Coupled CH₃ tops in ethyl methyl sulfide

In ethyl methyl sulfide (SMILES CCSC), with the dihedral C–C–S–C near 75°, top 1 is a CH₃ on S and top 2 a CH₃ on C. Let φᵢ be top i's angle from the potential's minimum, right-handed about the bond that points out to it. With pᵢ = −i∂/∂φᵢ, yᵢ = 1 − cos 3φᵢ and sᵢ = sin 3φᵢ, the model on the torus is, in cm⁻¹,

H = 5.39p₁² + 5.47p₂² − 0.05p₁p₂ + 286y₁ + 539y₂ + 36y₁y₂ − 11s₁s₂.

The potential was fitted to MP2/def2-TZVP energies of relaxed structures (rms error 40 cm⁻¹), and the kinetic terms come from the moments of inertia; the rounded numbers define H. Each pᵢ is conserved modulo 3. Let E(σ₁,σ₂) be the lowest level with pᵢ ≡ σᵢ, and bound E(0,0), E(1,0), E(0,1), E(1,1) and E(1,−1) well enough to order them. All claims are about this model, not about experiment.

Bounds, including derived ones and the separated tops' levels, are rounded outwards (lower ones down, upper ones up), unless marked ≈. The percentage comes from the printed numbers.

First separate the tops, using −0.05p₁p₂ ≥ −0.025(p₁² + p₂²), 36y₁y₂ ≥ 0 and −11s₁s₂ ≥ −5.5(s₁² + s₂²). Then H ≥ h₁ + h₂, with h₁ = 5.365p₁² + 286y₁ − 5.5s₁² and h₂ = 5.445p₂² + 539y₂ − 5.5s₂². Plane waves with a bounded tail give their two lowest levels from below: h₁ has 78.668 and 229.798 for σ = 0, and 78.67 and 229.733 for σ = ±1; h₂ has 110.77 and 325.95 for σ = 0, and 110.77 and 325.949 for σ = ±1. The sum of the two tops' lowest levels bounds a sector's lowest level. The smaller sum with one top excited, β, bounds its next level.

sector | separable bound | β
(0,0) | 189.438 | 340.568
(1,0) | 189.44 | 340.503
(0,1) | 189.438 | 340.568
(1,1) | 189.44 | 340.503
(1,−1) | 189.44 | 340.503

Against the upper bound E(0,0) ≤ 192.696738 found below, this is 3.26 too low (1.7% of E(0,0), in 400 ms), whereas the product state closest to the last Ritz vector below gives E(0,0) ≤ 192.707, 0.010 higher. Switching on one coupling at a time (uncertified), −0.05p₁p₂ moves the level by −0.00048 and leaves a slack of 0.43; 36y₁y₂ moves the level by 0.56 and leaves a slack of 0.56; −11s₁s₂ moves the level by −0.014 and leaves a slack of 2.3.

In waves with pᵢ = σᵢ + 3kᵢ, the diagonal is the kinetic energy plus 861, and the elements for a step in (p₁, p₂) are −161 for ±(3, 0), −287.5 for ±(0, 3), 11.75 for ±(3, 3) and 6.25 for ±(3, −3). Keep |kᵢ| ≤ M. The Ritz vector's mean and variance, evaluated exactly, go into Temple's inequality with β. In the table it first beats the separable bound at M = 4, where it is 192.7305 − 52.549/(340.568 − 192.7305) ≈ 192.375 for E(0,0). Differences between sectors are taken before the levels' bounds are rounded.

M | E(0,0) | E(1,0) − E(0,0) | E(0,1) − E(0,0) | E(1,1) − E(1,−1) | time
1 | [−627, 292] | [−991, 922] | [−1007, 923] | [−1102, 1103] | –
2 | [142, 205] | [−64, 63] | [−66, 64] | [−70, 70] | 20 ms
3 | [187.1, 193.6] | [−7, 7] | [−8, 7] | [−9, 9] | 30 ms
4 | [192.37, 192.74] | [−0.37, 0.36] | [−0.53, 0.38] | [−0.6, 0.6] | 60 ms
5 | [192.687, 192.698] | [−0.009, 0.012] | [−0.019, 0.011] | [−0.020, 0.020] | 200 ms
6 | [192.69658, 192.69675] | [0.00121, 0.00155] | [−0.00033, 0.00019] | [−0.00036, 0.00036] | 100 ms
7 | [192.696736, 192.696738] | [0.0013793, 0.0013824] | [1.18×10⁻⁵, 1.72×10⁻⁵] | [−3.9×10⁻⁶, 3.9×10⁻⁶] | 200 ms
8 | [192.696737, 192.696738] | [0.0013808, 0.0013809] | [1.5551×10⁻⁵, 1.5587×10⁻⁵] | [−2.7×10⁻⁸, 2.7×10⁻⁸] | 200 ms
9 | [192.696737, 192.696738] | [0.0013808, 0.0013809] | [1.5577×10⁻⁵, 1.5578×10⁻⁵] | [−1.5×10⁻¹⁰, 0.9×10⁻¹⁰] | 300 ms
10 | [192.696737, 192.696738] | [0.0013808, 0.0013809] | [1.5577×10⁻⁵, 1.5578×10⁻⁵] | [−2.701×10⁻¹¹, −2.633×10⁻¹¹] | 400 ms
11 | [192.696737, 192.696738] | [0.0013808, 0.0013809] | [1.5577×10⁻⁵, 1.5578×10⁻⁵] | [−2.6669×10⁻¹¹, −2.6666×10⁻¹¹] | 600 ms

The sign of E(1,0) − E(0,0) is fixed at M = 6, the sign of E(0,1) − E(0,0) is fixed at M = 7 and the sign of E(1,1) − E(1,−1) is fixed at M = 10. The last row's bounds also put E(1,0) − E(0,1) in [0.0013652, 0.0013653] and E(1,1) − E(1,0) in [1.5577×10⁻⁵, 1.5578×10⁻⁵], so the order in ethyl methyl sulfide is E(0,0) < E(0,1) < E(1,0) < E(1,1) < E(1,−1). The splitting E(1,0) − E(0,0) is 41.395 to 41.399 MHz. For independent tops the splittings would add; here the mean of E(1,±1) departs from that by an amount in [1.98×10⁻¹⁰, 1.99×10⁻¹⁰]. Alone, and uncertified, −0.05p₁p₂ would make E(1,1) − E(1,−1) equal to −3.1×10⁻¹¹, and −11s₁s₂ to 1.6×10⁻¹⁴.

Gaps and ratios use the printed bounds unless stated. Intermediate decimals and uncertified values are each rounded from full precision. The conclusions use the row M = 11.